One electron on the bare nuclei of C₄H₇NO₃ (SMILES CC(C(N)=O)C(=O)O)

The 15 nuclei of C₄H₇NO₃ are fixed by this idealized Z-matrix, in bohr and degrees:
C1
C2 C1 2.9
C3 C2 2.85 C1 110
N4 C3 2.6 C2 116 C1 180
O5 C3 2.3 C2 124 C1 5
C6 C2 2.85 C1 111 C3 −125
O7 C6 2.3 C2 126 C1 140
O8 C6 2.55 C2 114 C1 −45
H9 C1 2.05 C2 111 C3 −55
H10 C1 2.05 C2 111 C3 65
H11 C1 2.05 C2 111 C3 −175
H12 C2 2.05 C1 109 H9 65
H13 N4 1.9 C3 114 C2 175
H14 N4 1.9 C3 118 C2 35
H15 O8 1.85 C6 105 C2 180
One nonrelativistic electron in ℝ³ has H = −½Δ − Σ Zᵢ/rᵢ in atomic units. We enclose the deepest levels of this ion, C₄H₇NO₃⁶¹⁺.

Bounds are rounded outwards (lower ones down, upper ones up). Percentages come from the printed numbers.

Near a nucleus Z, the other 14 attract by Φ + U₁ + U₂ + …, where the multipole Uₗ has the angular mean square (Mₗrˡ)²/(2l+1), so M₁ is the field. Its 1s level should be near e = −Z²/2 − Φ. Distances are shown rounded, but all sums use them unrounded.
C1: Φ = 6/2.9 + 6/4.71 + 7/7.10 + 8/5.20 + 6/4.74 + 8/6.78 + 8/5.30 + 3×1/2.05 + 1/4.06 + 1/8.50 + 1/7.74 + 1/7.02 ≈ 11.922, so e ≈ −29.922. The fields, 0.71 from C2, 0.30 from O5, 0.28 from O8, 0.27 from C3 and 10 more, combine to M₁ = 1.60; M₂ = 0.251 and M₃ = 0.185.
C2: Φ = 6/2.9 + 2×6/2.85 + 7/4.62 + 8/4.55 + 8/4.60 + 8/4.53 + 3×1/4.11 + 1/2.05 + 1/6.31 + 1/4.98 + 1/6.07 ≈ 14.798, so e ≈ −32.798. The fields, 0.74 from C3, 0.74 from C6, 0.71 from C1, 0.39 from O8 and 10 more, combine to M₁ = 0.991; M₂ = 0.313 and M₃ = 0.265.
C3: Φ = 6/4.71 + 6/2.85 + 7/2.6 + 8/2.3 + 6/4.74 + 8/5.38 + 8/7.01 + 1/5.12 + 1/5.27 + 1/6.50 + 1/4.03 + 1/3.79 + 1/3.87 + 1/8.24 ≈ 14.875, so e ≈ −32.875. The fields, 1.5 from O5, 1.0 from N4, 0.74 from C2, 0.28 from O7 and 10 more, combine to M₁ = 0.383; M₂ = 0.788 and M₃ = 0.431.
N4: Φ = 6/7.10 + 6/4.62 + 6/2.6 + 8/4.24 + 6/5.59 + 8/5.30 + 8/8.07 + 1/7.59 + 1/7.70 + 1/8.68 + 1/5.15 + 2×1/1.9 + 1/8.94 ≈ 11.646, so e ≈ −36.146. The fields, 0.89 from C3, 0.44 from O5, 0.29 from O7, 0.28 from C2 and 10 more, combine to M₁ = 1.80; M₂ = 0.455 and M₃ = 0.231.
O5: Φ = 6/5.20 + 6/4.55 + 6/2.3 + 7/4.24 + 6/6.65 + 8/7.35 + 8/8.73 + 1/4.94 + 1/5.31 + 1/7.22 + 1/5.80 + 1/4.53 + 1/5.84 + 1/10.0 ≈ 10.832, so e ≈ −42.832. The fields, 1.1 from C3, 0.39 from N4, 0.29 from C2, 0.22 from C1 and 10 more, combine to M₁ = 2.28; M₂ = 0.614 and M₃ = 0.223.
C6: Φ = 2×6/4.74 + 6/2.85 + 7/5.59 + 8/6.65 + 8/2.3 + 8/2.55 + 1/6.53 + 2×1/5.23 + 1/3.91 + 1/7.30 + 1/4.95 + 1/3.52 ≈ 15.125, so e ≈ −33.125. The fields, 1.5 from O7, 1.2 from O8, 0.74 from C2, 0.27 from C3 and 10 more, combine to M₁ = 0.379; M₂ = 0.826 and M₃ = 0.451.
O7: Φ = 6/6.78 + 6/4.60 + 6/5.38 + 7/5.30 + 8/7.35 + 6/2.3 + 8/4.20 + 1/8.47 + 1/6.94 + 1/7.49 + 1/5.60 + 1/6.75 + 1/4.06 + 1/4.18 ≈ 11.438, so e ≈ −43.438. The fields, 1.1 from C6, 0.45 from O8, 0.28 from C2, 0.25 from N4 and 10 more, combine to M₁ = 2.24; M₂ = 0.591 and M₃ = 0.224.
O8: Φ = 6/5.30 + 6/4.53 + 6/7.01 + 7/8.07 + 8/8.73 + 6/2.55 + 8/4.20 + 1/7.25 + 1/5.81 + 1/4.78 + 1/5.10 + 1/9.83 + 1/7.38 + 1/1.85 ≈ 10.847, so e ≈ −42.847. The fields, 0.92 from C6, 0.45 from O7, 0.29 from H15, 0.29 from C2 and 10 more, combine to M₁ = 1.97; M₂ = 0.483 and M₃ = 0.195.

Cutting space into disjoint balls and their exterior, with Neumann conditions, lowers every level. For a nucleus alone in a ball of radius d, the slopes of hydrogen's regular s and p solutions at Zd give floors, in units of Z²: O (d = 0.7) has its first two levels above −0.503×64 and −0.181×64; N (d = 0.8) has its first two levels above −0.503×49 and −0.181×49; C (d = 0.8) has its first two levels above −0.509×36 and −0.193×36; H (d = 0.5) has no level under −3.056. In C6's ball the others attract by at most Σ Z/(distance − 0.8) ≈ 2×6/3.94 + 6/2.05 + 7/4.79 + 8/5.85 + 8/1.5 + 8/1.75 + 1/5.73 + 2×1/4.43 + 1/3.11 + 1/6.50 + 1/4.15 + 1/2.72, which rounds up to 20.5. The exterior's potential is harmonic, so it is lowest on some ball's surface. For each ball, here are that attraction, the floors under its first two levels, and the floor under the potential on its surface.
ball | others | first | second | surface
C1 | 15.2 | −33.6 | −22.2 | −22.7
C2 | 19.3 | −37.7 | −26.3 | −26.8
C3 | 20.0 | −38.4 | −27.0 | −27.5
N4 | 14.9 | −39.6 | −23.8 | −23.7
O5 | 13.2 | −45.4 | −24.8 | −24.7
C6 | 20.5 | −38.9 | −27.5 | −28.0
O7 | 14.0 | −46.2 | −25.6 | −25.5
O8 | 13.3 | −45.5 | −24.9 | −24.8
H12 (the worst H) | 16.6 | −19.7 | – | −18.6
So at most 8 levels lie under ρ = −28, set by C6's surface, and the ground energy is at least −46.2, against −1922 for the united atom.

With that count, Temple's lower bound lies about σ²/(−28 − e) under the energy of a trial function with variance σ². A plain 1s has σ² ≈ M₁²/Z² + 9M₂²/2Z⁴ + 45M₃²/Z⁶. The factor 1 + Σ Uₗ(1/(lZ²) + r/((l+1)Z)), over l ≤ L, cancels those multipoles and gains about 9M₁²/4Z⁴ + 15M₂²/2Z⁶ + 525M₃²/8Z⁸.
C1: σ² ≈ 1.60²/36 + 0.251²/288 + 0.185²/1037 ≈ 0.071, and with every remainder bounded it is at most 0.072, costing 0.072/1.92 = 0.038. Polarizing gains 0.0044 + 1.0×10⁻⁵ + 1.3×10⁻⁶, and leaves σ² ≤ 0.00069, 0.00023, 0.00019 for L = 1, 2, 3.
C2: σ² ≈ 0.991²/36 + 0.313²/288 + 0.265²/1037 ≈ 0.028, and with every remainder bounded it is at most 0.028, costing 0.028/4.80 = 0.0058. Polarizing gains 0.0017 + 1.6×10⁻⁵ + 2.7×10⁻⁶, and leaves σ² ≤ 0.00041, 0.00012, 3.3×10⁻⁵ for L = 1, 2, 3.
C3: σ² ≈ 0.383²/36 + 0.788²/288 + 0.431²/1037 ≈ 0.0064, and with every remainder bounded it is at most 0.0067, costing 0.0067/4.88 = 0.0014. Polarizing gains 0.00025 + 0.00010 + 7.3×10⁻⁶, and leaves σ² ≤ 0.0025, 0.00024, 2.8×10⁻⁵ for L = 1, 2, 3.
N4: σ² ≈ 1.80²/49 + 0.455²/534 + 0.231²/2614 ≈ 0.067, and with every remainder bounded it is at most 0.067, costing 0.067/8.15 = 0.0082. Polarizing gains 0.0030 + 1.3×10⁻⁵ + 6.1×10⁻⁷, and leaves σ² ≤ 0.00066, 0.00011, 8.0×10⁻⁵ for L = 1, 2, 3.
O5: σ² ≈ 2.28²/64 + 0.614²/910 + 0.223²/5825 ≈ 0.082, and with every remainder bounded it is at most 0.082, costing 0.082/14.8 = 0.0055. Polarizing gains 0.0029 + 1.1×10⁻⁵ + 1.9×10⁻⁷, and leaves σ² ≤ 0.00069, 7.8×10⁻⁵, 6.5×10⁻⁵ for L = 1, 2, 3.
C6: σ² ≈ 0.379²/36 + 0.826²/288 + 0.451²/1037 ≈ 0.0066, and with every remainder bounded it is at most 0.0068, costing 0.0068/5.13 = 0.0013. Polarizing gains 0.00025 + 0.00011 + 7.9×10⁻⁶, and leaves σ² ≤ 0.0028, 0.00027, 3.2×10⁻⁵ for L = 1, 2, 3.
O7: σ² ≈ 2.24²/64 + 0.591²/910 + 0.224²/5825 ≈ 0.079, and with every remainder bounded it is at most 0.079, costing 0.079/15.4 = 0.0051. Polarizing gains 0.0028 + 1.0×10⁻⁵ + 2.0×10⁻⁷, and leaves σ² ≤ 0.00063, 7.3×10⁻⁵, 6.0×10⁻⁵ for L = 1, 2, 3.
O8: σ² ≈ 1.97²/64 + 0.483²/910 + 0.195²/5825 ≈ 0.061, and with every remainder bounded it is at most 0.062, costing 0.062/14.8 = 0.0042. Polarizing gains 0.0021 + 6.7×10⁻⁶ + 1.5×10⁻⁷, and leaves σ² ≤ 0.00041, 4.6×10⁻⁵, 3.7×10⁻⁵ for L = 1, 2, 3.

Lehmann's method treats the 8 functions together: if (H−λ)(H−ρ) is negative on the span of m of them, m levels lie between λ and ρ. Terms between sites are bounded by Cauchy–Schwarz. This and Ritz's upper bounds take 1.3 s of interval arithmetic. The table has each level's enclosure without polarization, its widths before rounding as L grows, and the best enclosure.
level | near | L=0 | widths at L=1, 2, 3 | best | width/Φ
1 | O7 | [−43.4435, −43.4383] | 4×10⁻⁵, 4×10⁻⁶, 3×10⁻⁶ | [−43.441161, −43.441157] | 3×10⁻⁵%
2 | O8 | [−42.8510, −42.8468] | 3×10⁻⁵, 3×10⁻⁶, 2×10⁻⁶ | [−42.848959, −42.848956] | 3×10⁻⁵%
3 | O5 | [−42.8371, −42.8315] | 5×10⁻⁵, 5×10⁻⁶, 4×10⁻⁶ | [−42.834415, −42.834410] | 5×10⁻⁵%
4 | N4 | [−36.1540, −36.1457] | 8×10⁻⁵, 1×10⁻⁵, 9×10⁻⁶ | [−36.148836, −36.148826] | 9×10⁻⁵%
5 | C6 | [−33.1259, −33.1245] | 0.0005, 5×10⁻⁵, 8×10⁻⁶ | [−33.124913, −33.124904] | 6×10⁻⁵%
6 | C3 | [−32.8767, −32.8753] | 0.0005, 5×10⁻⁵, 9×10⁻⁶ | [−32.875676, −32.875666] | 7×10⁻⁵%
7 | C2 | [−32.8041, −32.7982] | 9×10⁻⁵, 3×10⁻⁵, 9×10⁻⁶ | [−32.799997, −32.799987] | 7×10⁻⁵%
8 | C1 | [−29.960, −29.921] | 0.0003, 0.0001, 9×10⁻⁵ | [−29.92635, −29.92625] | 0.0008%

The O levels spread over at least 0.606, from O7 up to O5. The C levels spread over at least 3.19, from C6 up to C1. To more digits C1's e is in [−29.9217968, −29.9217967], so level 8 lies between 0.00445 and 0.00456 below it. The balls' −46.2 was 6.4% too low.